Testing a local energy with a kink for a quadratic-plus-sextic potential on the line

(a) A particle on the line has H = −d²/dx² + V with V = x⁶ − x²/4 (ħ²/2m = 1). E₀ is its lowest energy. It is claimed that ξ = exp(2|x| − 28x²/15) has Hξ/ξ ≥ C = −4/15 for x ≠ 0, and hence that E₀ ≥ C. Check the argument and its conclusion.
(b) As in (a), with V = x⁶ − 2x², ξ = exp(2|x| − 53x²/32) and C = −11/16.
(c) As in (a), with V = x⁶ − 9x², ξ = exp(2|x| − 3x²/4) and C = −9.

Bounds are rounded outwards (lower ones down, upper ones up). Gaps and percentages come from the rounded numbers as printed.

(a) The ground state has no node, so work among even states. By symmetry all formulas are written for x > 0.

With W = −ξ′/ξ = 56x/15 − 2 and U = V + W′ − W²,
  W′ = 56/15 and W² = 3136x²/225 − 224x/15 + 4
  U = x⁶ − 12769x²/900 + 224x/15 − 4/15
  U + 4/15 = x⁶ − 12769x²/900 + 224x/15 = x²(x − 4/3)²(x² + 8x/3 + 16/3) + (256/27)x(x − 5/4)² + 31x²/900 + 16x/135 ≥ 0
so the premise is right. But W jumps from 2 to −2 at the origin, which adds −4δ(x) to U. The argument proves only H + 4δ(x) ≥ −4/15.

For real W(x), integrating ‖ψ′ + Wψ‖² by parts gives H = A†A + U, with A = d/dx + W and U = V + W′ − W² (W(0) = 0 leaves no boundary term). As A†A ≥ 0, E₀ ≥ inf U, and a number lies under U if the difference can be written with no negative term. With W = ax, U = x⁶ − (a² + 1/4)x² + a, and inf U is largest near a = 0.865. For W = x,
  W′ = 1 and W² = x²
  U = x⁶ − 5x²/4 + 1
  U − 7/16 = x⁶ − 5x²/4 + 9/16 = x²(x² − 1/2)² + (x² − 3/4)² ≥ 0
so E₀ ≥ 7/16 > 0.437. That exceeds C, so the conclusion happens to be true.

Upper bound. The mean energy of any trial state is at least E₀. The state ψ = e^(−ax²/2) has ⟨xⁿ⁺²⟩/⟨xⁿ⟩ = (n + 1)/(2a), and kinetic energy a/2. So ⟨H⟩ = a/2 + 15/(8a³) − 1/(8a), which has a minimum near a = 1.80, and a = 2 gives E₀ ≤ 1 + 15/64 − 1/16 = 75/64 < 1.172.

A more flexible state does better. Take ψ = (1 + 4x²/3)φ with φ = e^(−3x²/2), so that ψ′/φ = −4x³ − x/3. Averaging over the normalized φ², ⟨xⁿ⁺²⟩/⟨xⁿ⟩ = (n + 1)/6, so ⟨x²⟩ = 1/6, ⟨x⁴⟩ = 1/12, ⟨x⁶⟩ = 5/72, ⟨x⁸⟩ = 35/432 and ⟨x¹⁰⟩ = 35/288. Then
  norm = ⟨16x⁴/9 + 8x²/3 + 1⟩ = 4/27 + 4/9 + 1 = 43/27
  kinetic = ⟨16x⁶ + 8x⁴/3 + x²/9⟩ = 10/9 + 2/9 + 1/54 = 73/54
  potential = ⟨16x¹⁰/9 + 8x⁸/3 + 5x⁶/9 − 2x⁴/3 − x²/4⟩ = 35/162 + 35/162 + 25/648 − 1/18 − 1/24 = 121/324
and E₀ ≤ (73/54 + 121/324)/(43/27) = 13/12 < 1.084.

So 0.437 ≤ E₀ ≤ 1.084, a gap of 58% of the zero-point energy (1.11). Numerically (uncertified) E₀ ≈ 1.0666. On the same scale the lower bound misses it by 57%, and the upper bounds 1.172 and 1.084 by 9.5% and 1.6%. C ≈ −0.2667 lies below the numerical E₀ by 120% of that scale.

(b) With W = −ξ′/ξ = 53x/16 − 2 and U = V + W′ − W²,
  W′ = 53/16 and W² = 2809x²/256 − 53x/4 + 4
  U = x⁶ − 3321x²/256 + 53x/4 − 11/16
  U + 11/16 = x⁶ − 3321x²/256 + 53x/4 = x²(x − 5/4)²(x² + 5x/2 + 75/16) + (125/16)x(x − 13/10)² + x²/64 + 3x/64 ≥ 0
so the premise is right. But W jumps from 2 to −2 at the origin, which adds −4δ(x) to U. The argument proves only H + 4δ(x) ≥ −11/16.

With W = ax², U = x⁶ − a²x⁴ − 2x² + 2ax, and inf U is largest near a = 1.00. For W = x²,
  W′ = 2x and W² = x⁴
  U = x⁶ − x⁴ − 2x² + 2x
  U = x(x − 1)²(x³ + 2x² + 2x + 2) ≥ 0
so E₀ ≥ 0. That exceeds C, so the conclusion happens to be true.

Upper bound. The state ψ = e^(−ax²/2) has ⟨xⁿ⁺²⟩/⟨xⁿ⟩ = (n + 1)/(2a), and kinetic energy a/2. So ⟨H⟩ = a/2 + 15/(8a³) − 1/a, which has a minimum near a = 1.58, and a = 3/2 gives E₀ ≤ 3/4 + 5/9 − 2/3 = 23/36 < 0.64.

A more flexible state does better. Take ψ = (1 + 5x²/4)φ with φ = e^(−5x²/4), so that ψ′/φ = −25x³/8. Averaging over the normalized φ², ⟨xⁿ⁺²⟩/⟨xⁿ⟩ = (n + 1)/5, so ⟨x²⟩ = 1/5, ⟨x⁴⟩ = 3/25, ⟨x⁶⟩ = 3/25, ⟨x⁸⟩ = 21/125 and ⟨x¹⁰⟩ = 189/625. Then
  norm = ⟨25x⁴/16 + 5x²/2 + 1⟩ = 3/16 + 1/2 + 1 = 27/16
  kinetic = ⟨625x⁶/64⟩ = 75/64
  potential = ⟨25x¹⁰/16 + 5x⁸/2 − 17x⁶/8 − 5x⁴ − 2x²⟩ = 189/400 + 21/50 − 51/200 − 3/5 − 2/5 = −29/80
and E₀ ≤ (75/64 − 29/80)/(27/16) = 259/540 < 0.48.

So 0.00 ≤ E₀ ≤ 0.48, a gap of 31% of the zero-point energy (1.53). Numerically (uncertified) E₀ ≈ 0.440. On the same scale the lower bound misses it by 29%, and the upper bounds 0.64 and 0.48 by 13% and 2.6%. C ≈ −0.688 lies below the numerical E₀ by 74% of that scale.

(c) With W = −ξ′/ξ = 3x/2 − 2 and U = V + W′ − W²,
  W′ = 3/2 and W² = 9x²/4 − 6x + 4
  U = x⁶ − 45x²/4 + 6x − 5/2
  U + 9 = x⁶ − 45x²/4 + 6x + 13/2 = (x − 4/3)²(x⁴ + 8x³/3 + 16x²/3 + 256x/27 + 179/324) + 4(x − 95/81)² + 205/13122 ≥ 0
so the premise is right. But W jumps from 2 to −2 at the origin, which adds −4δ(x) to U. The argument proves only H + 4δ(x) ≥ −9.

With W = bx² + ax, U = x⁶ − b²x⁴ − 2abx³ − (a² + 9)x² + 2bx + a, and inf U is largest near a = −4.59 and b = 3.89. For W = 23x²/6 − 9x/2,
  W′ = 23x/3 − 9/2 and W² = 529x⁴/36 − 69x³/2 + 81x²/4
  U = x⁶ − 529x⁴/36 + 69x³/2 − 117x²/4 + 23x/3 − 9/2
  U + 269/50 = (x − 3/2)²[x(x − 1)²(x + 5) + (19/18)(x − 39/76)² + 5/76] + (1/32)(x − 11/6)² + 11/7200 ≥ 0
so E₀ ≥ −269/50 = −5.38. That exceeds C, so the conclusion happens to be true.

Upper bound. The state ψ = e^(−ax²/2) has ⟨xⁿ⁺²⟩/⟨xⁿ⟩ = (n + 1)/(2a), and kinetic energy a/2. So ⟨H⟩ = a/2 + 15/(8a³) − 9/(2a), which has a minimum near a = 1.05, and a = 1 gives E₀ ≤ 1/2 + 15/8 − 9/2 = −17/8 < −2.12.

A more flexible state does better. Take ψ = (1 + 8x²)φ with φ = e^(−x²), so that ψ′/φ = 14x − 16x³. Averaging over the normalized φ², ⟨xⁿ⁺²⟩/⟨xⁿ⟩ = (n + 1)/4, so ⟨x²⟩ = 1/4, ⟨x⁴⟩ = 3/16, ⟨x⁶⟩ = 15/64, ⟨x⁸⟩ = 105/256 and ⟨x¹⁰⟩ = 945/1024. Then
  norm = ⟨64x⁴ + 16x² + 1⟩ = 12 + 4 + 1 = 17
  kinetic = ⟨256x⁶ − 448x⁴ + 196x²⟩ = 60 − 84 + 49 = 25
  potential = ⟨64x¹⁰ + 16x⁸ − 575x⁶ − 144x⁴ − 9x²⟩ = 945/16 + 105/16 − 8625/64 − 27 − 9/4 = −6297/64
and E₀ ≤ (25 − 6297/64)/17 = −4697/1088 < −4.31.

So −5.38 ≤ E₀ ≤ −4.31, a gap of 20% of the zero-point energy (5.26). Numerically (uncertified) E₀ ≈ −5.128. On the same scale the lower bound misses it by 4.8%, and the upper bounds −2.12 and −4.31 by 57% and 16%. C = −9 lies below the numerical E₀ by 74% of that scale.